One electron in LiH₃⁵⁺, with neighbouring nuclei 1.65 bohr apart

Nuclei of charges 3, 1, 1 and 1 are fixed with the last three 1.65 bohr from the first, along x, −x and y. In atomic units and in the continuum, an electron has h = −∇²/2 − Σ Zₖ/rₖ. Bound its lowest level E.

Final and intermediate bounds are rounded outwards (lower ones down, upper ones up), with their coefficients rounded in the safe direction and distances between nuclei down. Gaps come from the printed bounds.

1. The united atom. With kinetic shares 1/2, 1/6, 1/6, 1/6, h is an average of atoms of charge 6, so E ≥ −6²/2 = −18.

2. One function on each nucleus. With K = (κ² − ∇²)/2, each 1/rₖ is K/κ on e^(−κrₖ) and at most K/(2κ) on its K-orthogonal complement (Coulomb Sturmians). In K's inner product their normalized overlap is S = (1 + κd)e^(−κd) at distance d. So h's nth level is at least −κ²/2 if Σ Zₖ + λₙ ≤ 2κ, where λₙ is the nth largest eigenvalue of SₖₗZₗ.
At κ = 4.51, S is at most 0.0050 (d = 1.65), 0.0004 (d = 1.65√2) and 0.0001 (d = 3.3), and λ₁ is at most the largest row sum with the weights 1, 0.01, 0.01, 0.01:
nucleus 1: 3 + 0.03·0.0050 ≤ 3.001
nuclei 2 and 3: 1 + (3·0.0050 + 0.01·0.0004 + 0.01·0.0001)/0.01 ≤ 2.501
nucleus 4: 1 + (3·0.0050 + 0.02·0.0004)/0.01 ≤ 2.501
As 6 + 3.001 ≤ 2·4.51, E ≥ −4.51²/2 ≥ −10.171.

3. A ball around each nucleus. For any vector field F, −∇² ≥ div F − F². Take F outward, of size Z(1 − x²) with x = r/a, in disjoint balls of radius a, and zero outside. In a ball that leaves the potential −W, with W ≤ Z²(1 − x²)²/2 + 2Zx/a + Σ Zₖ/(dₖ − ax), summed over the other nuclei at distances dₖ. That sum is convex, so it lies below its chord. The resulting quartic is convex for x ≥ 0.6, and below that x² − x⁴/2 ≥ 0.82x². Outside the balls the attraction is harmonic, so it peaks on a surface, where it's below W. Hence E ≥ −max W.
Nucleus 1, a = 0.99: the chord runs from 3/1.65 ≤ 1.819 to 3/0.66 ≤ 4.546, so
W ≤ 6.319 + 8.788x − 9x² + 9x⁴/2 ≤ max(6.319 + 8.788²/(4·7.38), 10.607) = 10.607.
Nuclei 2 and 3, a = 0.66: the chord runs from 3/1.65 + 1/2.333 + 1/3.3 ≤ 2.550 to 3/0.99 + 1/1.673 + 1/2.64 ≤ 4.007, so
W ≤ 3.05 + 4.488x − x² + x⁴/2 ≤ max(3.05 + 0.6·4.488 − 0.36·0.82, 7.038) = 7.038.
Nucleus 4, a = 0.66: the chord runs from 3/1.65 + 2/2.333 ≤ 2.676 to 3/0.99 + 2/1.673 ≤ 4.226, so
W ≤ 3.176 + 4.581x − x² + x⁴/2 ≤ max(3.176 + 0.6·4.581 − 0.36·0.82, 7.257) = 7.257.
So E ≥ −10.607.

4. A trial state. Put e^(−s) at nucleus 1, with s = 3r. Its kinetic energy is (1/2)·3², and its potential is 3·v(s), with v = 1/s − (1/s + 1)e^(−2s).
Charge 3 at the centre: v = 1.
Charge 3 at distance 1.65: s = 4.95 and v ≥ 0.20195.
So E ≤ (1/2)·3² − 3·(3 + 3·0.20195) ≤ −6.317.

Result: −10.171 ≤ E ≤ −6.317. Relative to the trial state's total binding, 6.317, the gaps are 185% (united atom), 61.0% (Sturmians) and 67.9% (balls). The nuclei repel by 9/1.65 + 2/(1.65√2) + 1/3.3 ≥ 6.614, so the total is at least −3.557, above the −9/2 of separated nuclei.

Second case. Nuclei of charges 3, 1, 1 and 1 are fixed with the last three 2 bohr from the first, along x, −x and y.

1. The united atom. As in the last case.

2. A ball around each nucleus.
Nucleus 1, a = 1.2: the chord runs from 3/2 = 1.5 to 3/0.8 = 3.75, so
W ≤ 6 + 7.25x − 9x² + 9x⁴/2 ≤ max(6 + 7.25²/(4·7.38), 8.75) = 8.75.
Nuclei 2 and 3, a = 0.8: the chord runs from 3/2 + 1/2.828 + 1/4 ≤ 2.104 to 3/1.2 + 1/2.028 + 1/3.2 ≤ 3.306, so
W ≤ 2.604 + 3.702x − x² + x⁴/2 ≤ max(2.604 + 0.6·3.702 − 0.36·0.82, 5.806) = 5.806.
Nucleus 4, a = 0.8: the chord runs from 3/2 + 2/2.828 ≤ 2.208 to 3/1.2 + 2/2.028 ≤ 3.487, so
W ≤ 2.708 + 3.779x − x² + x⁴/2 ≤ max(2.708 + 0.6·3.779 − 0.36·0.82, 5.987) = 5.987.
So E ≥ −8.75.

3. A trial state. Put e^(−s) at nucleus 1, with s = 3r. Its kinetic energy is (1/2)·3², and its potential is 3·v(s), with v = 1/s − (1/s + 1)e^(−2s).
Charge 3 at the centre: v = 1.
Charge 3 at distance 2: s = 6 and v ≥ 0.16665.
So E ≤ (1/2)·3² − 3·(3 + 3·0.16665) ≤ −5.999.

Result: −8.75 ≤ E ≤ −5.999. Relative to the trial state's total binding, 5.999, the gaps are 200% (united atom) and 45.9% (balls). The nuclei repel by 9/2 + 2/(2√2) + 1/4 ≥ 5.457, so the total is at least −3.293, above the −9/2 of separated nuclei.

Third case. Nuclei of charges 3, 1, 1 and 1 are fixed with the last three 3 bohr from the first, along x, −x and y.

1. The united atom. As in the last case.

2. A ball around each nucleus.
Nucleus 1, a = 1.8: the chord runs from 3/3 = 1 to 3/1.2 = 2.5, so
W ≤ 5.5 + 4.834x − 9x² + 9x⁴/2 ≤ max(5.5 + 4.834²/(4·7.38), 5.834) ≤ 6.292.
Nuclei 2 and 3, a = 1.2: the chord runs from 3/3 + 1/4.242 + 1/6 ≤ 1.403 to 3/1.8 + 1/3.042 + 1/4.8 ≤ 2.204, so
W ≤ 1.903 + 2.468x − x² + x⁴/2 ≤ max(1.903 + 0.6·2.468 − 0.36·0.82, 3.871) = 3.871.
Nucleus 4, a = 1.2: the chord runs from 3/3 + 2/4.242 ≤ 1.472 to 3/1.8 + 2/3.042 ≤ 2.325, so
W ≤ 1.972 + 2.520x − x² + x⁴/2 ≤ max(1.972 + 0.6·2.520 − 0.36·0.82, 3.992) = 3.992.
So E ≥ −6.292.

3. A trial state. Put e^(−s) at nucleus 1, with s = 3r. Its kinetic energy is (1/2)·3², and its potential is 3·v(s), with v = 1/s − (1/s + 1)e^(−2s).
Charge 3 at the centre: v = 1.
Charge 3 at distance 3: s = 9 and v ≥ 0.11111.
So E ≤ (1/2)·3² − 3·(3 + 3·0.11111) ≤ −5.499.

Result: −6.292 ≤ E ≤ −5.499. Relative to the trial state's total binding, 5.499, the gaps are 227% (united atom) and 14.4% (balls). The nuclei repel by 9/3 + 2/(3√2) + 1/6 ≥ 3.638, so the total is at least −2.654, above the −9/2 of separated nuclei.